The 5gπ level of PH¹⁵⁺ at R = 4 bohr

An electron in ℝ³ has H = −½Δ − 15/r_A − 1/r_B in atomic units, with A and B fixed 4 apart. In ξ = (r_A+r_B)/4 and η = (r_B−r_A)/4, 5gπ has axial angular momentum m = 1, no node in ξ and 3 nodes in η. We enclose the 5gπ eigenvalue E.

Bounds are rounded outwards (lower ones down, upper ones up). Gaps and percentages come from the printed numbers, unless stated otherwise.

At R = 0 the level is the 5g state of charge 16, at −128/25. 2pπ, 3dπ, 4fπ and 5gπ never cross, so at large R they end at −225/8 (n = 2 on A), −25/2 (n = 3 on A), −225/32 (n = 4 on A) and −9/2 (n = 5 on A), 5gπ with parabolic numbers n₁ = 0, n₂ = 3. The multipole series −9/2 − 1/R − 3/(2R²) − 5/(3R³) estimates −4.8698, without proof.

With E = −(1/8)p², 2r_Ar_B(H−E) splits into
X = −∂(ξ²−1)∂ + 1/(ξ²−1) + p²(ξ²−1) − 64ξ on ξ > 1 and Y = −∂(1−η²)∂ + 1/(1−η²) + p²(1−η²) − 56η on |η| < 1.
Let α be X's lowest eigenvalue, and β Y's fourth. Both grow with p, and they cancel at the p of 5gπ. So any p and λ with α ≥ λ ≥ −β prove E ≥ −(1/8)p², and the reverse inequalities prove the reverse.

For a lower bound take p = 6.4 and λ = −48, and put ν = 64/2p = 5 and x = 12.8(ξ−1). Expand in Laguerre functions, f = √x e^(−x/2) Σ cₖLₖ⁽¹⁾(x), whose squared norms go as the binomials C(k+1,1). X is the diagonal 25.6(k+1) − ν(ν−1) − 64, plus D†D with D = x d/dx + x/2 − 4, minus 6.4/(x+25.6). D†D is a sum of squares that link neighbouring k. The last term is −1/4 plus more squares, since f²x/(x+25.6) is the minimum of (f−d)² + xd²/25.6 over a second series d with coefficients dₖ. Dropping the squares that reach k ≥ 2 can only lower X + 48. It leaves a diagonal tail ≥ 40.5 and this form, exact in the proof and rounded here:
−10.65c₀² + 29.9c₁² + (3.5c₀ + 2c₁)² + 0.25(c₀ − d₀)² + 0.5(c₁ − d₁)² + 0.01953(d₀ − d₁)².
Gaussian elimination, here and below on the exact form, gives the pivots 0.270 (d₀), 1.62 (c₀), 0.518 (d₁), 3.77 (c₁). Each negative one counts an eigenvalue under λ, and with no negative pivot, α ≥ −48.

On series Σ (2l+1)uₗPₗ⁽¹⁾(η) of associated Legendre functions, Y − 48 has the form Σ C(l+1,2)[(2l+1)(l²+l−104)uₗ² + 56(l+2)(uₗ−uₗ₊₁)² + 40.96(l+2)(l+3)(uₗ−uₗ₊₂)²/(2l+3)]. Dropping the squares that reach l ≥ 12 leaves a tail ≥ 52 and this symmetric 11×11 band matrix:
l | diagonal | to l+1 | to l+2 | pivot
1 | −39.70 | −168 | −98.30 | −39.7
2 | −278.9 | −672 | −351.1 | 432
3 | −594.5 | −1680 | −819.2 | −503
4 | −605.0 | −3360 | −1564 | 6201
5 | 495.8 | −5880 | −2647 | 1818
6 | 4055 | −9408 | −4129 | −15823
7 | 12078 | −14112 | −6072 | 28867
8 | 27354 | −20160 | −8537 | 25372
9 | 53568 | −27720 | −11586 | 32977
10 | 80147 | −36960 | – | 39770
11 | 91050 | – | – | 25827
With 3 negative pivots, β ≥ 48 and E ≥ −(1/8)(6.4)² ≥ −5.12.

For an upper bound keep every square, but set the coefficients with k ≥ 2 or l ≥ 12 to zero, which can only raise α and β. At p = 6.2, λ = −48.5 and ν = 160/31, X + 48.5 gives
−12.43c₀² + 24.74c₁² + (3.661c₀ + 2c₁)² + 2(2.661c₁)² + 0.25(c₀ − d₀)² + 0.5(c₁ − d₁)² + 0.02016(d₀ − d₁)² + 0.06048d₁²,
which is about −4.3 at (d₀, c₀, d₁, c₁) = (3, 5, 0, −1), so α < −48.5. Y − 48.5 gives Σ C(l+1,2)[(2l+1)(l²+l−104.5)uₗ² + 56(l+2)(uₗ−uₗ₊₁)² + 38.44(l+2)(l+3)(uₗ−uₗ₊₂)²/(2l+3)]:
l | diagonal | to l+1 | to l+2 | pivot
1 | −47.24 | −168 | −92.26 | −47.2
2 | −308.0 | −672 | −329.5 | 289
3 | −671.9 | −1680 | −768.8 | −901
4 | −767.8 | −3360 | −1468 | 3622
5 | 200.1 | −5880 | −2484 | 157
6 | 3568 | −9408 | −3875 | −267786
7 | 11332 | −14112 | −5698 | 19340
8 | 26268 | −20160 | −8012 | 18266
9 | 52054 | −27720 | −10873 | 19264
10 | 93384 | −36960 | – | 14215
11 | 156096 | – | – | −90852
With 4 negative pivots, β < 48.5 and E < −4.80.

Keeping N Laguerre and L Legendre terms, and tuning p, gives these bounds on E. The spreads are the distances between the two bounds on α, and on β, at the true p.
N | L | α spread | β spread | lower | upper | gap/(−E) | time
0 | 0 | – | – | −79.1 | none | – | 6 ms
2 | 5 | 0.5 | 65 | −20.4 | −3.2 | 353% | 7 ms
2 | 7 | 0.5 | 34 | −9.83 | −4.10 | 118% | 8 ms
2 | 9 | 0.5 | 7 | −5.41 | −4.67 | 15% | 10 ms
2 | 11 | 0.5 | 1 | −5.02 | −4.84 | 3.7% | 8 ms
3 | 13 | 0.003 | 0.03 | −4.8701 | −4.8668 | 0.068% | 9 ms
3 | 15 | 0.003 | 0.0003 | −4.86747 | −4.86714 | 0.0068% | 9 ms
4 | 15 | 2×10⁻⁶ | 0.0003 | −4.867220 | −4.867188 | 0.00066% | 10 ms
4 | 17 | 2×10⁻⁶ | 2×10⁻⁶ | −4.86719115 | −4.86719076 | 8.0×10⁻⁶% | 10 ms
The first row, with no squares, solves 4p + 32/p − 1024/p² = 100.25. With long cuts but one whole group of squares omitted, the bound is −17.8 without p²(1−η²) (266% too low), −15.4 without 56(1−η) (216% too low), −5.83 without D†D (20% too low) and −4.8696 without the differences of the dₖ (0.049% too low). The estimate −4.8698 was 0.054% too low.

Uncertified, the eigenfunctions of X and Y for 5gπ have ⟨ξ⟩ = 1.225, ⟨ξ²⟩ = 1.523, ⟨η⟩ = 0.276 and ⟨η²⟩ = 0.255. So ⟨1/r_A⟩ = (1/2)(1.225 + 0.276)/(1.523 − 0.255) = 0.592, ⟨1/r_B⟩ = (1/2)(1.225 − 0.276)/(1.523 − 0.255) = 0.374. Their unrounded values give ⟨−½Δ⟩ = 4.38 and, by the virial theorem, dE/dR = 0.12.

Changing B's charge at R = 4, cuts that reach a gap of 0.01% before rounding give:
Z_B | p | N | L | E
0 | 6.0 | 3 | 15 | [−4.5003, −4.4999]
0.25 | 6.1 | 3 | 15 | [−4.5909, −4.5905]
0.5 | 6.1 | 3 | 15 | [−4.6823, −4.6819]
0.75 | 6.2 | 3 | 15 | [−4.7745, −4.7741]
1 | 6.2 | 3 | 15 | [−4.8675, −4.8671]
1.25 | 6.3 | 3 | 15 | [−4.9615, −4.9611]
1.5 | 6.4 | 4 | 14 | [−5.0565, −5.0561]